A waveguide of width 5 with two bulges

x | 0 | 4 | 5 | 9 | 12 | 15 | 19
ceiling | 5 | 3 | 5 | 7 | 4 | 7 | 5
floor | 0 | 0 | 0 | 0 | 0 | 0 | 0

Two hard walls run straight between these heights, and level beyond them. Bound the eigenvalues λₙ of −∇² below the continuum.

Bounds are rounded outwards (lower ones down, upper ones up), and all levels with the potential V are rounded down. Gaps and percentages come from the printed numbers.

The continuum's edge is π²/25 = 0.3947842. A cross-section of width w costs at least V = π²/w², so the lowest level of −f″ + Vf is a lower bound. Trial states f(x) times the local transverse ground state instead see W = V + (π²(a² + ab + b²)/3 + (a − b)²/4)/w², where a and b are the floor's and ceiling's slopes. So every level of −f″ + Wf is an upper bound (Born–Huang).

x | w | a, b | Ww²
0 to 4 | 5 to 3 | 0, −1/2 | 13π²/12 + 1/16 = 10.75
4 to 5 | 3 to 5 | 0, 2 | 7π²/3 + 1 = 24.03
5 to 9 | 5 to 7 | 0, 1/2 | 13π²/12 + 1/16 = 10.75
9 to 12 | 7 to 4 | 0, −1 | 4π²/3 + 1/4 = 13.41
12 to 15 | 4 to 7 | 0, 1 | 4π²/3 + 1/4 = 13.41
15 to 19 | 7 to 5 | 0, −1/2 | 13π²/12 + 1/16 = 10.75

At the energy edge − κ², the solution that decays on the left starts with f′/f = κ. By Sturm, a level lies lower exactly if f has a node or ends with f′/f < −κ. In unit steps, integrate with each step's least V at κ = 0.32, and with its largest W at κ = 0. The integration carries unrounded values.

to x | w there | least V | f′/f | largest W | f′/f
1 | 9/2 | 0.395 | 0.320 | 0.531 | 0.130
2 | 4 | 0.487 | 0.387 | 0.672 | 0.344
3 | 7/2 | 0.617 | 0.504 | 0.878 | 0.587
4 | 3 | 0.806 | 0.659 | 1.195 | 0.835
5 | 5 | 0.395 | 0.463 | 2.670 | 1.466
6 | 11/2 | 0.326 | 0.341 | 0.430 | 0.613
7 | 6 | 0.274 | 0.240 | 0.356 | 0.354
8 | 13/2 | 0.234 | 0.145 | 0.299 | 0.186
9 | 7 | 0.201 | 0.044 | 0.255 | 0.033
10 | 6 | 0.201 | −0.047 | 0.372 | 0.010
11 | 5 | 0.274 | −0.069 | 0.536 | 0.144
12 | 4 | 0.395 | 0.032 | 0.838 | 0.472
13 | 5 | 0.395 | 0.127 | 0.838 | 0.609
14 | 6 | 0.274 | 0.097 | 0.536 | 0.470
15 | 7 | 0.201 | 0.002 | 0.372 | 0.304
16 | 13/2 | 0.201 | −0.091 | 0.255 | 0.119
17 | 6 | 0.234 | −0.167 | 0.299 | 0.017
18 | 11/2 | 0.274 | −0.222 | 0.356 | −0.022
19 | 5 | 0.326 | −0.242 | 0.430 | 0.013

The first ends above −0.32 with no node, so no level is below 0.2923. The second fails to show binding. These and finer steps give these levels, where with V only the first is a bound:

step | levels with V | with W
1 | 0.2945, 0.3558 | unbound
1/4 | 0.3215, 0.3745 | 0.38489
1/32 | 0.3298, 0.3805 | 0.3795

Cutting off a lead 1.5 widths down with a Robin wall of coefficient κ leaves a tail that costs at least its threshold minus κ². So λₙ is at least the smaller of that and the cut region's n-th level, which finite elements bound by Lehmann–Goerisch. The same functions, with tails that decay at the rate κ, give upper bounds. Binding is the edge minus the upper bound.

n | κ | lower | upper | binding/edge | gap/binding
1 | 0.1782 | 0.363001 | 0.363007 | 8.05% | 0.019%

Neumann cuts at x = 0 and 19 leave level 2 at or above 0.4124, so exactly one level lies below the edge. Of the binding energy of λ₁, in steps of 1/32, V gives 204%, and W gives 48%. The stepped V also has one spurious level.